Rydberg blockade on a 27-site patch of the honeycomb lattice, at detuning Δ = 1

27 atoms sit on a triangular grid of spacing 1 (dots are empty):
   .   1   .   2   .   .   .
 .   .   3   4   .   5   .
   6   7   .   8   9   .  10
11   .  12  13   .  14  15
  16  17   .  18  19   .  20
 .   .  21  22   .  23  24
   .   .   .  25  26   .   .
 .   .   .   .   .  27   .
A radius of 1.9 blockades 86 pairs. No such pair may be doubly excited. In units of half the Rabi frequency, H = −Σ σˣᵢ − Δk on the allowed configurations, where k counts excited atoms and Δ = 1. Bound the lowest energy E₀.

Bounds, including those on Hψ/ψ, ⟨k⟩ and the cliques' levels, are rounded outwards (lower ones down, upper ones up). Widths come from the printed bounds.

Keeping the blockade only inside the cliques {1,3,4,7}, {2}, {5,8,9}, {6,11}, {10,14,15,20}, {12,16,17,21}, {13,18,19,22}, {23,25,26,27}, {24} enlarges the space, which can only lower the energy. Each clique is then a superatom whose drive grows as √size, with lowest level −(1 + √(1 + 4×4))/2 > −2.562, −(1 + √(1 + 4×3))/2 > −2.303, −(1 + √(1 + 4×2))/2 = −2 and −(1 + √(1 + 4×1))/2 > −1.619, so E₀ ≥ −5×2.562 − 2.303 − 2 − 2×1.619 = −20.351.

Off-diagonal elements are ≤ 0, so E₀ ≥ min Hψ/ψ for any ψ > 0 (Barta). The N(k) configurations with k excitations leave at most F(k) atoms free to be excited. Take ψ = 0.77ᵏ. Then Hψ/ψ (last column) is lowest for an excited set that leaves the most free:
k | N | such a set | its free atoms | F | −k/0.77 − k − 0.77F ≥
0 | 1 | {} | {1…27} | 27 | −20.79
1 | 27 | {1} | {2,5,6,8…27} | 23 | −20.01
2 | 265 | {1,2} | {6,9…27} | 20 | −20
3 | 1205 | {1,2,6} | {9,10,13,14,15,17…27} | 16 | −19.22
4 | 2699 | {1,2,9,10} | {6,11,12,16,17,18,21…27} | 13 | −19.21
5 | 2965 | {1,2,9,10,24} | {6,11,12,16,17,18,21,22,25,27} | 10 | −19.2
6 | 1542 | {1,2,9,10,24,27} | {6,11,12,16,17,18,21,22} | 8 | −19.96
7 | 357 | {1,2,6,9,10,24,27} | {17,18,21,22} | 4 | −19.18
8 | 38 | {1,2,6,9,10,17,18,24} | {27} | 1 | −19.16
9 | 2 | {1,2,6,9,10,17,18,24,27} | {} | 0 | −20.69
So this ψ gives E₀ ≥ −20.79. From above, ψ = 0.7ᵏ weights the rows by N×0.49ᵏ ≈ 1, 13.2, 63.6, 142, 156, 83.8, 21.3, 2.42, 0.126, 0.00326. The unrounded weights give ⟨k⟩ ≥ 3.630, so E₀ ≤ −(1 + 2/0.7)⟨k⟩ ≤ −14.00.

Now let ψ be any function of k. Barta gives E₀ ≥ −19.42 if every ratio r(k) = ψ(k+1)/ψ(k) has F(k)r(k) ≤ 19.42 − k − k/r(k−1). Rounding each down:
  r(0) = 19.42/27 → 0.719
  r(1) = (19.42 − 1 − 1/0.719)/23 → 0.74
  r(2) = (19.42 − 2 − 2/0.74)/20 → 0.735
  r(3) = (19.42 − 3 − 3/0.735)/16 → 0.771
  r(4) = (19.42 − 4 − 4/0.771)/13 → 0.787
  r(5) = (19.42 − 5 − 5/0.787)/10 → 0.806
  r(6) = (19.42 − 6 − 6/0.806)/8 → 0.746
  r(7) = (19.42 − 7 − 7/0.746)/4 → 0.759
  r(8) = (19.42 − 8 − 8/0.759)/1 → 0.879
and finally 19.42 − 9 − 9/0.879 ≈ 0.18 ≥ 0. This is a tridiagonal eigenproblem with squared off-diagonals (k+1)F(k) = 27, 46, 60, 64, 65, 60, 56, 32, 9. Rayleigh's upper bound replaces F(k) by its mean (k+1)N(k+1)/N(k), giving 27, 2²×265/27 ≈ 39.3, 3²×1205/265 ≈ 40.9, 4²×2699/1205 ≈ 35.8, 5²×2965/2699 ≈ 27.5, 6²×1542/2965 ≈ 18.7, 7²×357/1542 ≈ 11.3, 8²×38/357 ≈ 6.81, 9²×2/38 ≈ 4.26.

Barta's and Rayleigh's bounds, each optimized separately, with parameters counted after symmetry and widths relative to the 6.3115 that driving provably gains below −9:
  ψ(k), from the two tridiagonal eigenvalues (9 parameters): [−19.4146, −14.1243], 84%
  a factor per excited atom (27 parameters, 0.5 s): [−18.6342, −15.1639], 55%
  × a function of k (35 parameters, 0.4 s): [−17.2556, −15.1880], 33%
  × a factor per free atom (60 parameters, 2 s): [−15.8243, −15.2928], 8.4%
  eigenvector (all 9101 configurations): [−15.3116, −15.3115]

Eigenvectors also give E₀ ≥ −14.0772 at Δ = 0.75 and −16.7321 at 1.25. By concavity in Δ, the ground state's ⟨k⟩ lies between 4(15.3115 − 14.0772) = 4.9372 and 4(16.7321 − 15.3115) = 5.6824.